Cutting an acyclic C₁₂H₁₄ non-Kekulé diradical into fragments: lower bounds in the Hubbard model

The molecule is C₁₂H₁₄, with the SMILES [CH2]C=CC(=C)C=CC([CH2])=CC=C. Its 12 carbons, numbered in that order, have one π orbital each, and the 11 bonds are 1–2–3–4–5, 6–7–8–9, 10–11–12, 4–6 and 8–10. The Hamiltonian is H = −t Σ hᵢⱼ + U Σ nᵢ↑nᵢ↓, where hᵢⱼ = Σσ (c†ᵢσ cⱼσ + h.c.) hops along a bond. Here t = 1 and U = 6, so energies are in units of t.

We bound E₀, the lowest energy of this finite lattice model with 12 π electrons, using interacting pieces of at most five atoms.

Bounds are rounded outwards (lower ones down, upper ones up). Gaps and percentages come from the printed numbers.

From above, the best determinant found, which breaks spin symmetry with |n↑ − n↓| up to 0.95, gives −3.555 and a Lanczos vector of spin 0 over 853,776 determinants gives E₀ ≤ −4.603, with a hopping energy of −8.40. For a lower bound, put xᵢ = nᵢ − 1 and qᵢ = xᵢ²/2. Since Σxᵢ = 0, the on-site terms equal 6Σqᵢ. If H is cut into pieces, E₀ is at least the sum of their lowest eigenvalues, each taken over all electron numbers N and spins S (Anderson's bound).

Start with the stars (an atom and its neighbours). A piece that lies inside a larger one is dropped. Each term is shared equally among those of the eight pieces that contain it. Like pieces share a row.

piece | how many | N, S | energy ≥
−h₁₂ − (1/2)h₂₃ + 6q₁ + 3q₂ + 2q₃ | 2 | 3, 1/2 | −0.8765
−(1/2)(h₂₃ + h₃₄) + 3q₂ + 2(q₃ + q₄) | 2 | 3, 1/2 | −0.5712
−(1/2)(h₃₄ + h₄₆) − h₄₅ + 2(q₃ + q₄ + q₆) + 6q₅ | 2 | 4, 1 | −1.1116
−(1/2)(h₄₆ + h₆₇) + 2(q₄ + q₆ + q₇) | 2 | 3, 1/2 | −0.6181

So E₀ ≥ −2×0.8765 − 2×0.5712 − 2×1.1116 − 2×0.6181 = −6.3548. The pieces' ground states disagree: ⟨h₃₄⟩ is 0.68 in {3, 4, 5, 6} but 1.14 in {2, 3, 4} (the symmetry-averaged trial state has 0.68), and ⟨q₆⟩ is 0.034 in {3, 4, 5, 6} but 0.100 in {4, 6, 7} (the trial state has 0.058). Moving a little of a term to the piece where it contributes the higher energy raises the sum.

The next table tunes the shares, then adds a free-electron piece that spans the whole graph (its minimum is −Σ|one-electron levels|), and then lets overlapping pieces trade terms Sᵢ·Sⱼ, xᵢxⱼ and longer hops that cancel in the sum.

pieces | how many | atoms in each | equal | tuned | free piece | trades | gap/hopping energy | seconds
bonds | 11 | 2 | −10.612 | −10.426 | −9.472 | −9.472 | 58% | 0.9
stars | 8 | 3–4 | −6.355 | −5.263 | −5.263 | −5.150 | 6.5% | 1.6
connected triples | 12 | 3 | −6.797 | −5.936 | −5.936 | −5.791 | 14% | 2.5
connected sets of four | 13 | 4 | −6.776 | −5.041 | −5.041 | −4.892 | 3.4% | 5.6
bonds with all their neighbours | 7 | 4–5 | −6.162 | −4.908 | −4.908 | −4.823 | 2.6% | 5.4

For the bonds with all their neighbours, the three steps remove 80%, 0% and 5% of the equal shares' gap.

Here is a whole certificate on the bonds with all their neighbours, with the shares from the column “trades” rounded. One piece is left with no terms. Copies are images under the symmetry (1↔12, 2↔11, 3↔10, 4↔8, 5↔9, 6↔7). A piece's slack is its mean in the symmetry-averaged trial state less its bound.

piece | copies | N, S | energy ≥ | slack
−h₁₂ − 0.87h₂₃ − 0.58h₃₄ + 6q₁ + 5.86q₂ + 4.72q₃ + 0.1q₄ + 0.04x₂x₃ − 0.39x₂x₄ − 1.17x₃x₄ + 0.02S₂·S₃ − 0.08S₂·S₄ − 0.42S₃·S₄ | 2 | 4, 0 | −0.962 | 0.022
−0.13h₂₃ − 0.17h₃₄ − 0.42h₄₅ − 0.29h₄₆ + 0.14q₂ + 1.28q₃ + 2.46q₄ + 2.39q₅ + 0.08q₆ − 0.04x₂x₃ + 0.39x₂x₄ + 0.84x₃x₄ + 0.19x₃x₅ − 0.37x₃x₆ − 0.16x₄x₅ − 0.5x₄x₆ − 0.78x₅x₆ − 0.02S₂·S₃ + 0.08S₂·S₄ + 0.05S₃·S₄ − 0.37S₃·S₅ − 0.03S₃·S₆ − 0.16S₄·S₅ − 0.1S₄·S₆ + 0.07S₅·S₆ | 2 | 5, 1/2 | −0.388 | 0.030
−0.25h₃₄ − 0.58h₄₅ − 0.69h₄₆ − 0.49h₆₇ + 3.43q₄ + 3.61q₅ + 5.24q₆ + 0.34q₇ + 0.33x₃x₄ − 0.19x₃x₅ + 0.37x₃x₆ + 0.16x₄x₅ + 0.45x₄x₆ − 0.06x₄x₇ + 0.78x₅x₆ − 0.12x₆x₇ + 0.37(S₃·S₄ + S₃·S₅) + 0.03S₃·S₆ + 0.16S₄·S₅ + 0.11S₄·S₆ − 0.07S₅·S₆ | 2 | 5, 1/2 | −1.053 | 0.057
−0.02(h₄₆ + h₆₇ + h₇₈) + 0.01(q₄ + q₈) + 0.34(q₆ + q₇) + 0.05(x₄x₆ + x₇x₈) + 0.06(x₄x₇ + x₆x₈) + 0.24x₆x₇ − 0.01(S₄·S₆ + S₇·S₈) | 1 | 4, 0 | −0.023 | 0.006

So E₀ ≥ −2×0.962 − 2×0.388 − 2×1.053 − 0.023 = −4.829. The slacks of all copies add up to 0.224, which is this certificate's gap up to rounding, and 51% of that lies in the piece on {3, 4, 5, 6, 7} and its image. The best entry in the table of all the cuts gives −4.823 ≤ E₀ ≤ −4.603.